Be³⁺ in a spherical cavity with a harmonic potential: Temple and Lehmann bounds

In atomic units, H = −½∇² − 4/r + 0.125r² acts in the 3D continuum region r < 2, with ψ = 0 at r = 2. Enclose E, the lowest level with ℓ = 2. Levels are counted within that sector.

Bounds, including intermediate ones, are rounded outwards (lower ones down, upper ones up). Gaps and percentages come from the printed numbers.

If E < ρ ≤ E₂, the second level, then (H − E)(H − ρ) ≥ 0. That gives Temple's E ≥ ⟨H⟩ − variance/(ρ − ⟨H⟩) whenever ⟨H⟩ < ρ. The term 0.125r² is at least 0. Removing the wall at r = 2 lowers every level, to the Coulomb level n = 2 + 2 = 4, so E₂ ≥ −4²/(2·4²) = −0.5000. A share 0.29 of the kinetic energy holds −4/r above its level n = 3, −(8/9)/0.29. The other 0.71 sees the empty cavity, whose second level exceeds 10.33, so E₂ ≥ 0.71·10.33 − (8/9)/0.29 ≥ 4.269. The tangent 4/r ≤ (51/32)/r² + 128/51 turns the empty cavity's Bessel order 5/2 into 7/4. That function's second positive zero exceeds 8.073, so E₂ ≥ 8.073²/8 − 128/51 ≥ 5.636. Rounding down, take ρ = 5.6.

Put r = 2x and write the radial function as r² f(x). On 0 < x < 1,
  Hf = [−x f″ − 6f′ − (16 − 4x³)f]/(8x).
The measure is x⁶ dx, and f needs f(1) = 0. The first three basis functions are
  f₁ = 1 − x,  Hf₁ = −(5/4)/x + 2 + ½x² − ½x³
  f₂ = x − x²,  Hf₂ = −(3/4)/x − 1/4 + 2x + ½x³ − ½x⁴
  f₃ = x² − x³,  Hf₃ = −7/4 + x + 2x² + ½x⁴ − ½x⁵
i, j | ⟨fᵢ, fⱼ⟩ | ⟨fᵢ, Hfⱼ⟩ | ⟨Hfᵢ, Hfⱼ⟩
1, 1 | 1/252 | 193/27720 | 80357/1441440
1, 2 | 1/360 | 689/110880 | 21103/320320
2, 2 | 1/495 | 1427/240240 | 57319/720720
1, 3 | 1/495 | 1121/205920 | 104407/1441440
2, 3 | 1/660 | 7849/1441440 | 28499/320320
3, 3 | 1/858 | 1861/360360 | 165379/1633632

Alone, f₁ has ⟨H⟩ = 193/110 ≈ 1.75 and variance 10.97. Subtracting 10.97/3.85 ≈ 2.85 gives E ≥ −1.10.
The 2×2 secular equation 48048ε² − 497832ε + 438491 = 0 has roots 0.97199 and 9.3892 (rounded up), so E ≤ 0.97199. Lehmann's vector, which maximizes the Temple bound, is near
  f = 4f₁ − 3f₂ = 4 − 7x + 3x²,
  Hf = −(11/4)/x + 35/4 − 6x + 2x² − (7/2)x³ + (3/2)x⁴,
with ⟨H⟩ = 11333/10816 ≈ 1.0478 and variance 0.6740. Subtracting 0.6740/4.552 ≈ 0.1481 gives E ≥ 0.899.
The 3×3 secular equation ε³ − 29.7637ε² + 170.264ε − 133.100 ≈ 0 has roots 0.92739, 6.3956 and 22.441 (rounded up), so E ≤ 0.92739. Lehmann's vector is near
  f = 34f₁ − 49f₂ + 19f₃ = 34 − 83x + 68x² − 19x³,
  Hf = −(23/4)/x + 47 − 79x + 55x² − (83/2)x³ + 34x⁴ − (19/2)x⁵,
with ⟨H⟩ = 32814/35305 ≈ 0.92944 and variance 0.01941. Subtracting 0.01941/4.671 ≈ 0.00416 gives E ≥ 0.92528.

More polynomials close the gap, which is given relative to Δ = E₂ − E ≈ 5.40:
functions | Ritz upper | Temple with Ritz's vector | Lehmann lower | gap/Δ | seconds
1 | 1.8 | −1.1 | −1.1 | 0.54 | 0.001
2 | 0.972 | 0.694 | 0.906 | 0.012 | 0.002
3 | 0.9274 | 0.9207 | 0.9255 | 3.5e-4 | 0.003
4 | 0.926950 | 0.926922 | 0.926936 | 2.6e-6 | 0.004
6 | 0.9269472196 | 0.9269472064 | 0.9269472115 | 1.5e-9 | 0.007

The lower bound that each floor gives, with three functions (the last is min Hψ/ψ for a polynomial with one node):
floor | ρ | Lehmann
free atom | −0.5 | no bound
shared kinetic energy | 4.269 | 0.92422
inverse-square tangent | 5.636 | 0.92558
local energy | 6.33 | 0.92667
At ρ = 5.6, raising the lower bound from 0.9255 to 0.9269472115 closes 76% of the 3-function gap.

Local-energy bounds on the same level with ∂ψ/∂r = −σψ at r = 2:
σ | lower | upper
0 | −0.8280 | −0.8279
0.5 | −0.4716 | −0.4715
5 | 0.5126 | 0.5127
∞ (ψ = 0) | 0.9269 | 0.9270
The level crosses zero between σ = 0.5 and 5.